A massless particle in a cored logarithmic potential: local-energy bounds for a nonlocal operator

In the continuum in three dimensions (ħ = c = 1), H = |p| + V(r), where |p| = √(−∇²) and V = 2 ln(1 + r²). Bound the lowest level E for ℓ = 0, ℓ = 1 and ℓ = 3. Gaps are relative to the kinetic energy.

Bounds are rounded outwards (lower ones down, upper ones up). Gaps come from the printed numbers.

Dividing out r^ℓ turns each sector into the radial problem in D = 3 + 2ℓ dimensions. The kernel of |p| is negative off the diagonal, so Barta's inequality survives: E ≥ inf L, with L = V + (|p|ψ)/ψ, for any positive ψ. Take ψ = z^h Q(z), with z = a²/(a² + r²), h = (D + 1)/2 and a polynomial Q. Since z^h is the Poisson kernel, |p| acts on it by a derivative in a, and further derivatives give |p|z^(h+j) = z^h Tⱼ(z)/a, with T₀ = 2hz − 1 and Tⱼ₊₁ = Tⱼ + [Tⱼ/2 − (1 − z)(hTⱼ + zTⱼ′)]/(h + j). For each number of terms, a is chosen anew and linear programs choose Q, which is rounded to integers, and interval arithmetic proves each infimum. The tables show L at a few radii, the Ritz upper bound from the same functions, and the gap between the two bounds.

For ℓ = 0, D = 3, and the recursion starts with T₀ = −1 + 4z, T₁ = −1/4 − 2z + 6z², T₂ = −1/8 − z/2 − 3z² + 8z³ and T₃ = −5/64 − z/4 − 3z²/4 − 4z³ + 10z⁴.
- a = 1.2 and Q = 1 give L = V + (−5 + 20z)/6 ≥ 2.44, tightest at r ≈ 0.62. This ψ has ⟨|p|⟩ = 5/4 and ⟨V⟩ ≈ 1.4048.
- a = 1.5 and Q = 1 + 39z give L = V + (−43 − 296z + 936z²)/(6Q) ≥ 2.487, tightest at r = 0.
- a = 1.5 and Q = 1 + 38z + 9z² give L = V + (−31 − 204z + 536z² + 192z³)/(4Q) ≥ 2.554, tightest at r ≈ 0.82.
- a = 1.2 and Q = 2 + 141z − 128z² + 39z³ give L = V + (−7775 − 70320z + 384240z² − 377600z³ + 124800z⁴)/(384Q) ≥ 2.567, tightest at r ≈ 0.37 and 1.0.
- a = 1.5 and Q = 81 + 586z + 8051z² − 9785z³ + 5737z⁴ − 1252z⁵ give L ≥ 2.57848, tightest at r ≈ 0.72 and 1.5.
terms | L(0.15) | L(0.5) | L(1) | L(2) | L(5) | lower | upper | gap | lower bound's time
1 | 2.49 | 2.45 | 2.52 | 3.27 | 5.86 | 2.44 | 2.655 | 14% | 7 ms
2 | 2.491 | 2.518 | 2.581 | 2.906 | 4.105 | 2.487 | 2.5796 | 6.1% | 0.2 s
3 | 2.567 | 2.562 | 2.559 | 2.808 | 3.892 | 2.554 | 2.5790 | 1.7% | 0.2 s
4 | 2.571 | 2.569 | 2.568 | 2.728 | 3.571 | 2.567 | 2.5789 | 0.79% | 0.2 s
6 | 2.57869 | 2.57872 | 2.57876 | 2.58084 | 2.6122 | 2.57848 | 2.578754 | 0.018% | 0.3 s
With up to eight terms Ritz reaches 2.578754, which leaves a gap of 0.018% of the kinetic energy, itself about 1.51.

For ℓ = 1, D = 5, and the recursion starts with T₀ = −1 + 6z, T₁ = −1/6 − 2z + 8z², T₂ = −1/16 − 3z/8 − 3z² + 10z³ and T₃ = −1/32 − 3z/20 − 3z²/5 − 4z³ + 12z⁴.
- a = 1.2 and Q = 1 give L = V + (−5 + 30z)/6 ≥ 3.44, tightest at r ≈ 1.3. This ψ has ⟨|p|⟩ = 25/12 and ⟨V⟩ ≈ 1.5378.
- a = 1.5 and Q = 1 + 2z give L = V + (−8 + 12z + 96z²)/(9Q) ≥ 3.535, tightest at r ≈ 1.2.
- a = 1.5 and Q = 1 + 24z − 9z² give L = V + (−71 − 618z + 3504z² − 1440z³)/(24Q) ≥ 3.574, tightest at r ≈ 1.3.
- a = 1.5 and Q = 1 + 77z − 48z² + 12z³ give L = V + (−1345 − 15816z + 90336z² − 63360z³ + 17280z⁴)/(180Q) ≥ 3.581, tightest at r ≈ 1.1.
- a = 2 and Q = 1 + 83z − 288z² + 1480z³ − 1624z⁴ + 773z⁵ give L ≥ 3.5994, tightest at r ≈ 0 and 1.0.
terms | L(0.2) | L(0.6) | L(1.2) | L(2.5) | L(6) | lower | upper | gap | lower bound's time
1 | 4.11 | 3.78 | 3.45 | 4.06 | 6.58 | 3.44 | 3.622 | 8.9% | 5 ms
2 | 3.693 | 3.621 | 3.537 | 4.100 | 6.530 | 3.535 | 3.6069 | 3.5% | 0.2 s
3 | 3.588 | 3.608 | 3.576 | 3.864 | 5.550 | 3.574 | 3.6021 | 1.4% | 0.2 s
4 | 3.586 | 3.591 | 3.582 | 3.873 | 5.177 | 3.581 | 3.6020 | 1.0% | 0.2 s
6 | 3.6015 | 3.6042 | 3.6001 | 3.6140 | 4.838 | 3.5994 | 3.60190 | 0.12% | 0.3 s
With up to eight terms Ritz reaches 3.60190, which leaves a gap of 0.12% of the kinetic energy, itself about 2.04.

For ℓ = 3, D = 9, and the recursion starts with T₀ = −1 + 10z, T₁ = −1/10 − 2z + 12z², T₂ = −1/40 − z/4 − 3z² + 14z³ and T₃ = −1/112 − z/14 − 3z²/7 − 4z³ + 16z⁴.
- a = 1.5 and Q = 1 give L = V + (−2 + 20z)/3 ≥ 4.94, tightest at r ≈ 1.9. This ψ has ⟨|p|⟩ = 3 and ⟨V⟩ ≈ 2.1594.
- a = 1.5 and Q = 5 − 3z give L = V + (−47 + 560z − 360z²)/(15Q) ≥ 5.046, tightest at r ≈ 1.8.
- a = 1.5 and Q = 13 − 17z + 7z² give L = V + (−459 + 6490z − 9000z² + 3920z³)/(60Q) ≥ 5.093, tightest at r ≈ 1.5.
- a = 1.5 and Q = 17 + 2z − 38z² + 26z³ give L = V + (−923 + 9724z + 7104z² − 35616z³ + 23296z⁴)/(84Q) ≥ 5.102, tightest at r ≈ 0.95 and 1.8.
- a = 2 and Q = 20 − 38z + 13250z² − 23025z³ + 16685z⁴ − 3941z⁵ give L ≥ 5.12531, tightest at r ≈ 1.3 and 2.2.
terms | L(0.3) | L(1) | L(2) | L(4) | L(10) | lower | upper | gap | lower bound's time
1 | 5.92 | 5.34 | 4.95 | 5.82 | 8.71 | 4.94 | 5.160 | 8.1% | 4 ms
2 | 5.171 | 5.221 | 5.055 | 5.905 | 8.759 | 5.046 | 5.1319 | 3.2% | 0.1 s
3 | 5.212 | 5.098 | 5.132 | 5.987 | 8.807 | 5.093 | 5.1310 | 1.4% | 0.2 s
4 | 5.770 | 5.104 | 5.112 | 5.896 | 8.737 | 5.102 | 5.1280 | 0.96% | 0.2 s
6 | 5.13188 | 5.12761 | 5.12562 | 5.237 | 5.12910 | 5.12531 | 5.12706 | 0.065% | 0.3 s
With up to eight terms Ritz reaches 5.12706, which leaves a gap of 0.065% of the kinetic energy, itself about 2.71.

The step from ℓ = 0 to ℓ = 1 is between 1.0206 and 1.0235.